Ising tree of six spins with a staggered mode

With Pauli matrices X, Y, Z, and no cut-off on the quanta, whose energy is the unit,
H = h + a†a + gV(a + a†), g = 0.4,
h = Z₁ + Z₂ + Z₃ + Z₄ + Z₅ + Z₆ + 0.5(Z₁Z₂ + Z₂Z₃ + Z₃Z₄ + Z₃Z₅ + Z₃Z₆),
V = X₁ − X₂ + X₃ − X₄ − X₅ − X₆.
Enclose the lowest energy E.

Bounds, which may include a small safety margin, are rounded outwards (lower ones down, upper ones up). Gaps come from the printed numbers.

h has the lowest level −5.500. With |A|² = A†A, dropping |a + gV|² leaves h − 0.16V² ≥ −7.503, where
V² = 6 − 2(X₁X₂ − X₁X₃ + X₁X₄ + X₁X₅ + X₁X₆ + X₂X₃ − X₂X₄ − X₂X₅ − X₂X₆ + X₃X₄ + X₃X₅ + X₃X₆ − X₄X₅ − X₄X₆ − X₅X₆).
The bound ignores the commutators
C = [h, V] = 2i(Y₁ − Y₂ + Y₃ − Y₄ − Y₅ − Y₆) + i(Y₁Z₂ − Z₁Y₂ − Y₂Z₃ + Z₂Y₃ + Y₃Z₄ − Z₃Y₄ + Y₃Z₅ − Z₃Y₅ + Y₃Z₆ − Z₃Y₆),
D = [V, C] = −4(Z₁ + Z₂ + Z₃ + Z₄ + Z₅ + Z₆) − 4(Y₁Y₂ + Z₁Z₂ + Y₂Y₃ + Z₂Z₃ + Y₃Y₄ + Z₃Z₄ + Y₃Y₅ + Z₃Z₅ + Y₃Y₆ + Z₃Z₆),
C†C = 34 + 4(Z₁ + Z₄ + Z₅ + Z₆) + 8Z₂ + 16Z₃ − 2(X₁X₂ − Z₁Z₃ + X₂X₃ − Z₂Z₄ − Z₂Z₅ − Z₂Z₆ + X₃X₄ + X₃X₅ + X₃X₆ − Z₄Z₅ − Z₄Z₆ − Z₅Z₆) − 8(Y₁Y₂ + Y₁Y₄ + Y₁Y₅ + Y₁Y₆ + Y₂Y₃ + Y₃Y₄ + Y₃Y₅ + Y₃Y₆) + 10(Y₁Y₃ + Y₂Y₄ + Y₂Y₅ + Y₂Y₆ + Y₄Y₅ + Y₄Y₆ + Y₅Y₆) − 4(Y₁Y₂Z₃ + Z₁Y₂Y₃ + Y₁Z₂Y₄ − Z₁Y₂Y₄ + Y₁Z₂Y₅ − Z₁Y₂Y₅ + Y₁Z₂Y₆ − Z₁Y₂Y₆ − Y₁Y₃Z₄ + Y₁Z₃Y₄ − Y₁Y₃Z₅ + Y₁Z₃Y₅ − Y₁Y₃Z₆ + Y₁Z₃Y₆ + Y₂Y₃Z₄ + Z₂Y₃Y₄ + Y₂Y₃Z₅ + Z₂Y₃Y₅ + Y₂Y₃Z₆ + Z₂Y₃Y₆ + Y₃Y₄Z₅ + Y₃Z₄Y₅ + Y₃Y₄Z₆ + Y₃Z₄Y₆ + Y₃Y₅Z₆ + Y₃Z₅Y₆) + 8(Y₁Z₂Y₃ + Y₂Z₃Y₄ + Y₂Z₃Y₅ + Y₂Z₃Y₆ + Z₃Y₄Y₅ + Z₃Y₄Y₆ + Z₃Y₅Y₆) + 2(Y₁Z₂Y₃Z₄ − Y₁Z₂Z₃Y₄ − Z₁Y₂Y₃Z₄ + Z₁Y₂Z₃Y₄ + Y₁Z₂Y₃Z₅ − Y₁Z₂Z₃Y₅ − Z₁Y₂Y₃Z₅ + Z₁Y₂Z₃Y₅ + Y₁Z₂Y₃Z₆ − Y₁Z₂Z₃Y₆ − Z₁Y₂Y₃Z₆ + Z₁Y₂Z₃Y₆).

Eigenstates have ⟨[H, Va]⟩ = ⟨(C − V)a − gV²⟩ = 0. Adding cg times this and its adjoint turns the square into |a + g(1 − c)V − gcC|², and leaves h − g²[(1 + c²)V² − c(1 − c)D + c²C†C]. Its lowest level, a lower bound on E for any c, is at least −7.415 at c = 0.03, −7.370 at 0.05, −7.305 at 0.1, −7.310 at 0.15 and −7.396 at 0.2 (near the best of eleven values tried, 20 ms in all). For c = 0.1 the operator is
h − 0.1616V² + 0.0144D − 0.0016C†C.

The adiabatic bound works with the coordinate q = (a + a†)/2 instead. The zero-point energy of an oscillator of frequency κ gives a†a ≥ (1 − κ²)q² − (1 − κ)/2, and what is left can be minimized at each q. The lowest level of h + 0.8qV is concave in q, so it lies above its chords, and its slope is at most 4.8 in size. At q = 0, ±0.4, …, ±2.8 it is at least −5.501, −5.798, −6.627, −7.878, −9.394, −11.049, −12.781, −14.559. With κ = 0.05 the worst piece is −2.389 − 4.33q + 0.9975q² − 0.475, at q ≈ 2.170, so E ≥ −7.563. A finer and wider grid gives −7.557 at κ = 0.05, and a coherent state at q = 2.2 gives E ≤ −7.067.

Ritz gives −5.816 with 1 quantum, −6.028 with 2, −6.472 with 4, −7.002 with 8 and −7.11483 with 16. From below, E ≥ x if every 64×64 pivot Fₙ = h + n − x − (n + 1)g²VFₙ₊₁⁻¹V is positive, where a completed square shows Fₙ ≥ n/2 for large n. With that and Ritz at 36 quanta, E is in [−7.1149751, −7.1149750] (0.2 s). Relative to the shift from h's level (≈ 1.61) the gaps are 24% (square), 12% (commutator) and 27% (adiabatic).

uncertified means | h | V² | D | C†C
lowest level at c = 0 | −3.63 | 24.20 | 20.53 | 21.71
at c = 0.1 | −3.18 | 26.83 | 17.57 | 24.09
Ritz state, with ⟨a†a⟩ ≈ 4.5 | −2.53 | 29.56 | 13.24 | 35.80

As g varies, with the lower bounds on the left:
g | square | commutator (c) | adiabatic (κ) | E | coherent state
0.1 | −5.562 | −5.534 (0.2) | −5.533 (0.94) | [−5.520, −5.519] | −5.499
0.2 | −5.771 | −5.650 (0.2) | −5.649 (0.75) | [−5.590, −5.589] | −5.499
0.3 | −6.248 | −5.973 (0.2) | −5.937 (0.25) | [−5.788, −5.787] | −5.514
0.4 | −7.503 | −7.305 (0.1) | −7.557 (0.05) | [−7.115, −7.114] | −7.067
0.6 | −13.752 | −13.689 (0.05) | −14.120 (0) | [−13.629, −13.628] | −13.618
0.8 | −23.514 | −23.474 (0.03) | −23.934 (0) | [−23.438, −23.437] | −23.433